When does a Dirac level dive? Critical couplings of the well 1/√(1 + r) in two dimensions

In the continuum in two dimensions (ħ = c = 1, unit mass), the radial Dirac equations are G′ + κG/r = (1 + E − V)F and F′ − κF/r = (1 − E + V)G. Here V = −ζf, with f = 1/√(1 + r). For κ = −1/2, 1/2 and −3/2, bound the ζ at which the lowest level reaches the lower continuum, E = −1. Errors are relative to that ζ.

Bounds are rounded outwards (lower ones down, upper ones up). Errors come from the printed numbers.

At E = −1, eliminating F leaves the form ∫[(G′ + κG/r)²/(ζf) + (2 − ζf)G²] dr, which is positive until the level dives. Completing the square with any y(r) gives ζ ≥ inf L, where L = (2 + y′ − 2κy/r)/((1 + y²)f). Setting the form to zero for a trial G, with averages in G², gives ζ ≤ (1 + √(1 + PK))/P, with P = ⟨f⟩ and K = ⟨(G′/G + κ/r)²/f⟩. From a simple start, and with coefficients from convex optimization, each step adds the term that does best and can be rounded and proved in interval arithmetic, with near ties going to the shorter formula. A few of the others, picked by rank, are compared with it, using unrounded and uncertified optima. The tables give L at a few radii, the lower bound's error, and the time to round and prove it. Errors are measured from the middle of a validated node count's interval.

Take κ = −1/2.
1. With y = 0.3, L = (2 + 0.3/r)/(1.09f) ≥ 2.9, tightest at r ≈ 0.63.
2. Adding 1/(2 + r) removes 97% of the error. That gain would be 99% as large with ln(1 + 2r) and 45% with r e^(−5r). With y = 1.03 − 2.008/(2 + r), y′ + y/r = 1.03/r − 4.016/(r(2 + r)²) and L ≥ 3.229, tightest at r ≈ 0.34 and 1.5.
3. Adding ln(1 + 2r) removes 59% of the error. That gain would be 86% as large with e^(−5r) and 16% with r/(1 + r). With y = 0.4 − 0.796/(2 + r) + 0.2032 ln(1 + 2r), y′ + y/r = 0.4/r − 1.592/(r(2 + r)²) + 0.2032(ln(1 + 2r)/r + 2/(1 + 2r)) and L ≥ 3.2357, tightest at r ≈ 0.19 and 1.3.
4. Adding r e^(−0.5r) removes 95% of the error. That gain would be 93% as large with r/(4 + r²) and 29% with r/(0.2 + r). With y = 0.333 − 0.666/(2 + r) + 0.2514 ln(1 + 2r) − 0.0459r e^(−0.5r), y′ + y/r = 0.333/r − 1.332/(r(2 + r)²) + 0.2514(ln(1 + 2r)/r + 2/(1 + 2r)) + 0.02295(r − 4)e^(−0.5r) and L ≥ 3.24015, tightest at r ≈ 0.50 and 1.8.
A node count gives 3.240365 < ζ < 3.240366.
step | L(0.1) | L(0.42) | L(0.94) | L(1.8) | L(3) | error | time
1 | 4.81 | 2.97 | 2.96 | 3.33 | 3.85 | 11% | 6 ms
2 | 3.331 | 3.230 | 3.234 | 3.232 | 3.283 | 0.35% | 40 ms
3 | 3.2395 | 3.2385 | 3.2370 | 3.2401 | 3.2774 | 0.14% | 70 ms
4 | 3.24255 | 3.24017 | 3.24020 | 3.24016 | 3.24143 | 0.0067% | 0.1 s
G = √r e^(−0.82r) has P ≈ 0.704504 and K = ⟨0.82²/f⟩ ≈ 0.985048, so ζ ≤ 3.267 (0.82%).

Take κ = 1/2.
1. With y = −0.3, L = (2 + 0.3/r)/(1.09f) ≥ 2.9, tightest at r ≈ 0.63.
2. Adding 1/√r removes 96% of the error. That gain would be 95% as large with r/(0.2 + r). With y = 18/17 − 1.41/√r, y′ − y/r = −18/(17r) + 2.115/r^(3/2) and L ≥ 3.827, tightest at r ≈ 0.54 and 1.9.
3. Adding r/√(1 + r²) removes 50% of the error. That gain would be 99.7% as large with r/(4 + r²). With y = 1.7 − 1.74/√r − 0.449r/√(1 + r²), y′ − y/r = −1.7/r + 2.61/r^(3/2) + 0.449r²/(1 + r²)^(3/2) and L ≥ 3.845, tightest at r ≈ 0.82 and 2.6.
A node count gives 3.86308 < ζ < 3.86309.
step | L(0.2) | L(0.69) | L(1.4) | L(2.4) | L(4) | error | time
1 | 3.52 | 2.90 | 3.15 | 3.59 | 4.26 | 25% | 5 ms
2 | 4.140 | 3.837 | 3.837 | 3.838 | 3.974 | 0.93% | 60 ms
3 | 4.015 | 3.848 | 3.855 | 3.846 | 3.877 | 0.47% | 80 ms
G = r^(3/2) e^(−1.1r) has P ≈ 0.617827 and K = ⟨(2/r − 1.1)²/f⟩ ≈ 1.51123, so ζ ≤ 3.8694 (0.16%).

Take κ = −3/2.
1. With y = 0.4, L = (2 + 1.2/r)/(1.16f) ≥ 3.81, tightest at r ≈ 1.4.
2. Adding ln(1 + r) removes 98% of the error. That gain would be 98% as large with e^(−0.5r). With y = 0.05 + 0.3746 ln(1 + r), y′ + 3y/r = 0.15/r + 0.3746(3 ln(1 + r)/r + 1/(1 + r)) and L ≥ 4.0201, tightest at r ≈ 1.2 and 4.5.
3. Adding e^(−2r) removes 96% of the error. That gain would be 92% as large with r/(0.5 + r). With y = 0.0518 + 0.37204 ln(1 + r) − 0.0416e^(−2r), y′ + 3y/r = 0.1554/r + 0.37204(3 ln(1 + r)/r + 1/(1 + r)) + 0.0416(2 − 3/r)e^(−2r) and L ≥ 4.02517, tightest at r ≈ 0.72 and 1.8.
A node count gives 4.025401 < ζ < 4.025402.
step | L(0.4) | L(0.99) | L(1.7) | L(2.7) | L(4) | error | time
1 | 5.10 | 3.91 | 3.83 | 4.05 | 4.43 | 5.4% | 5 ms
2 | 4.1176 | 4.0216 | 4.0217 | 4.0227 | 4.0207 | 0.13% | 30 ms
3 | 4.02883 | 4.02527 | 4.02518 | 4.02519 | 4.02578 | 0.0058% | 90 ms
G = r^(3/2) e^(−r) has P ≈ 0.600389 and K = ⟨1²/f⟩ ≈ 1.70945, so ζ ≤ 4.037 (0.29%). G = r² e^(−1.3r) has P ≈ 0.603225 and K = ⟨(0.5/r − 1.3)²/f⟩ ≈ 1.73227, so ζ ≤ 4.0284 (0.074%).

The local and trial bounds alone prove that κ = −1/2 dives before κ = 1/2, and prove that κ = 1/2 dives before κ = −3/2.